Counting the levels of Be³⁺ beside an antiproton under −0.5 at R = 4

An electron in ℝ³ has H = −½Δ − 4/r_A + 1/r_B in atomic units, with A and B fixed 4 apart. How many states, not counting spin, lie below E = −0.5?

Intervals for energies are rounded outwards (lower ends down, upper ends up). The percentage comes from the printed numbers.

The united atom, of charge 3, has n < 3 there, or 1 + 4 = 5 states. Separate atoms, each shifted by the other charge over R, have 1 + 4 + 9 = 14 on A under −3/4. The classical phase space holds 12.7. None of this is a proof.

With ξ = (r_A+r_B)/4, η = (r_B−r_A)/4 and axial angular momentum ±m, 2r_Ar_B(H + 0.5) splits into
X = −∂(ξ²−1)∂ + m²/(ξ²−1) + 4(ξ²−1) − 12ξ and Y = −∂(1−η²)∂ + m²/(1−η²) + 4(1−η²) − 20η.
Its positive prefactor keeps the number of negative directions, so each pair of eigenvalues with αᵢ + βⱼ < 0 is one level under −0.5, whose united-atom name has l = j+m and n = i+l+1. On Laguerre and Legendre series X and Y are diagonal plus squares. Dropping all squares gives αᵢ ≥ 4(2i+m+1) − m²/4 − 18 and βⱼ ≥ l(l+1) − 20. Keeping the squares among the first N and L coefficients raises these floors, and setting the other coefficients to zero gives ceilings. That brackets the number of levels at each m:
N | L | m=0 | m=1 | m=2 | m≥3 | states | time
0 | 0 | 0–19 | 0–14 | 0–6 | 0–4 | 0–67 | 1 ms
2 | 3 | 3–12 | 2–5 | 1 | 0 | 9–24 | 6 ms
3 | 5 | 5–8 | 3 | 1 | 0 | 13–16 | 7 ms
4 | 7 | 6 | 3 | 1 | 0 | 14 | 10 ms

Here are the eigenvalues, each certified to a unit in its last place, and the last β with which each α has a negative sum. All of them grow with m, so the first empty m ends the list.
m = 0: α = −10.63, −3.77, 6.39, 19.01, …; β = −13.17, −0.20, 10.48, 18.22, …. −10.63 pairs up to 10.48 (1sσ to 3dσ); −3.77 pairs up to −0.20 (2sσ, 3pσ); 6.39 pairs up to −13.17 (3sσ).
m = 1: α = −8.5, 0.5, 12.0, …; β = −6.0, 6.0, 15.8, …. −8.5 pairs up to 6.0 (2pπ, 3dπ); 0.5 pairs up to −6.0 (3pπ).
m = 2: α = −6.0, 4.6, …; β = 1.8, 13.1, …. −6.0 pairs up to 1.8 (3dδ).
m = 3: α = −3.3, …; β = 10.3, …. No sum is negative.
That makes exactly 6 + 2×(3 + 1) = 14 states.

Compared with the united atom, 3pπ, 3pσ, 3dσ, 3dδ, 3sσ and 3dπ have sunk below −0.5. The last level in is 3dσ, in [−0.5096, −0.5095], and the first out is 4sσ, in [−0.3849, −0.3848]. Phase space was 9.3% too low.

At R = 8, X's last terms become 16(ξ²−1) − 24ξ, and Y's 16(1−η²) − 40η.
m = 0: α = −18.3, −3.9, 14.2, 35.4, …; β = −28.7, −7.2, 11.5, 26.9, …. −18.3 pairs up to 11.5 (1sσ to 3dσ); −3.9 pairs up to −7.2 (2sσ, 3pσ); 14.2 pairs up to −28.7 (3sσ).
m = 1: α = −12.2, 4.2, 24.0, …; β = −17.2, 3.0, 20.3, …. −12.2 pairs up to 3.0 (2pπ, 3dπ); 4.2 pairs up to −17.2 (3pπ).
m = 2: α = −6.0, 12.4, …; β = −5.3, 13.7, …. −6.0 pairs up to −5.3 (3dδ).
m = 3: α = 0.4, …; β = 7.1, …. No sum is negative.
That makes exactly 6 + 2×(3 + 1) = 14 states.

At R = 16, X's last terms become 64(ξ²−1) − 48ξ, and Y's 64(1−η²) − 80η.
m = 0: α = −34.1, −4.0, 30.1, 67.6, …; β = −60.4, −22.6, 11.9, 42.6, …. −34.1 pairs up to 11.9 (1sσ to 3dσ); −4.0 pairs up to −22.6 (2sσ, 3pσ); 30.1 pairs up to −60.4 (3sσ).
m = 1: α = −20.1, 12.1, 48.0, …; β = −40.7, −4.4, 28.3, …. −20.1 pairs up to −4.4 (2pπ, 3dπ); 12.1 pairs up to −40.7 (3pπ).
m = 2: α = −6.0, 28.2, …; β = −20.7, 13.9, …. −6.0 pairs up to −20.7 (3dδ).
m = 3: α = 8.2, …; β = −0.5, …. No sum is negative.
That makes exactly 6 + 2×(3 + 1) = 14 states.